Lowest level of an undecomino with repulsive, free and hard walls

· A B C D
· E F G ·
H I J K ·

In the union of these 11 unit squares, a particle has the energy ∫|∇ψ|² + ∮αψ², so that ∂ψ/∂n + αψ = 0 on the boundary. Here α = ∞ (hard, ψ = 0) along the left of H and the right of D; α = 0 (free, or Neumann) along the bottom of HIJK, the right of GK and the bottom of D; and α = 1 on every other wall. Bound the lowest eigenvalue λ, in the continuum. Which shared edges matter most to the lower bound?

Bounds are rounded outwards (lower ones down, upper ones up). Gaps and losses come from the printed bounds.

Along a straight run of squares, the energy per unit probability is at least the lowest level of an interval with the same length and end coefficients.

direction | runs | length | α at the ends | level ≥
along x | ABCD | 4 | 1, ∞ | 0.4129
along x | EFG | 3 | 0, 1 | 0.1579
along x | HIJK | 4 | 0, ∞ | 0.1542
along y | AEI, BFJ, CGK | 3 | 0, 1 | 0.1579
along y | D, H | 1 | 0, 1 | 0.7401

No square's two runs are cheaper than I's, so slicing gives λ ≥ 0.3121.

From above, try a piecewise bilinear ψ with these corner values:

 ·  2  4  5  3  0
 ·  4  8 10  8  0
 0  5 11 14 15  ·
 0  6 12 16 17  ·

Summed over A to K, ∫|∇ψ|² = (112 + 136 + 174 + 244 + 178 + 112 + 192 + 184 + 222 + 88 + 30)/6 = 836/3 and ∫ψ² = (784 + 1708 + 1608 + 388 + 1852 + 4216 + 5064 + 364 + 2712 + 6364 + 8664)/36 = 8431/9. The integral of ψ² is 87 where α = 1. So λ ≤ 3291/8431 ≤ 0.3904.

Hersch's method gives each shared edge its own number p, and adds p∫ψ² over that edge to the energy on one side and −p∫ψ² on the other, which changes nothing in total. Each square then separates into intervals with these Robin coefficients at their ends (α at walls), and λ is at least the lowest square's level. The table gives each interval's two coefficients and its ground state, with rounded constants and coordinates measured within the square, and adds up the exact levels, each rounded down.

square | x ends: ground state | y ends: ground state | level ≥
A | (1, −0.354): sin(0.489x + 0.46) | (−0.423, 1): sin(0.359(1−y) + 0.34) | 0.2395 + 0.1289 = 0.3684
B | (0.354, −0.016): cos(0.546x − 0.58) | (−0.458, 1): sin(0.267(1−y) + 0.26) | 0.2980 + 0.0710 = 0.3690
C | (0.016, 1.12): cos(0.907x − 0.018) | (−0.746, 1): sinh(0.674(1−y) + 0.82) | 0.8235 − 0.4547 = 0.3688
D | (−1.12, ∞): sinh(0.607(1−x)) | (0, 1): cos(0.860y) | −0.3688 + 0.7401 = 0.3713
E | (1, −0.381): sin(0.444x + 0.42) | (−0.165, 0.423): cos(0.416y + 0.38) | 0.1968 + 0.1731 = 0.3699
F | (0.381, −0.091): cos(0.482x − 0.67) | (−0.213, 0.458): cos(0.369y + 0.52) | 0.2324 + 0.1362 = 0.3686
G | (0.091, 0): cos(0.297(1−x)) | (−0.239, 0.746): cos(0.530y + 0.42) | 0.0883 + 0.2804 = 0.3687
H | (∞, −1.12): sinh(0.607x) | (0, 1): cos(0.860y) | −0.3688 + 0.7401 = 0.3713
I | (1.12, −0.403): sin(0.462x + 0.39) | (0, 0.165): cos(0.395y) | 0.2137 + 0.1563 = 0.3700
J | (0.403, −0.156): cos(0.412x − 0.77) | (0, 0.213): cos(0.446y) | 0.1699 + 0.1987 = 0.3686
K | (0.156, 0): cos(0.385(1−x)) | (0, 0.239): cos(0.470y) | 0.1482 + 0.2211 = 0.3693

Hence λ ≥ 0.3684, set by A. Subdividing tightens this. Each row below uses the optimal p on its grid for the lower bound, and Rayleigh–Ritz with piecewise biquadratic functions for the upper one. Graded parts grow as 1:3:5:… from both ends.

parts per side | numbers p | functions | lower | upper | gap/upper | time
1 | 14 | 55 | 0.3691 | 0.3764 | 1.9% | 10 ms
2 equal | 72 | 199 | 0.3721 | 0.3754 | 0.88% | 20 ms
4 graded | 320 | 751 | 0.37399 | 0.37489 | 0.24% | 40 ms
8 graded | 1344 | 2911 | 0.37455 | 0.37480 | 0.067% | 0.1 s
16 graded | 5504 | 11455 | 0.374717 | 0.374779 | 0.017% | 0.7 s

The undivided squares give 0.3691 with optimal p. Here one edge at a time is held at p = 0, a plain Neumann cut, and the others are re-optimized.

edge | size of its best p | λ ≥ | loss
H–I | 1.12 | 0.2860 | 0.0831
C–G | 0.75 | 0.2862 | 0.0829
C–D | 1.12 | 0.3204 | 0.0487
I–J | 0.40 | 0.3210 | 0.0481
G–K | 0.24 | 0.3339 | 0.0352
B–F | 0.46 | 0.3449 | 0.0242
E–F | 0.38 | 0.3502 | 0.0189
J–K | 0.16 | 0.3515 | 0.0176
A–E | 0.42 | 0.3574 | 0.0117
F–J | 0.21 | 0.3577 | 0.0114
A–B | 0.35 | 0.3613 | 0.0078
E–I | 0.17 | 0.3657 | 0.0034
F–G | 0.09 | 0.3672 | 0.0019
B–C | 0.02 | 0.3691 | <0.0001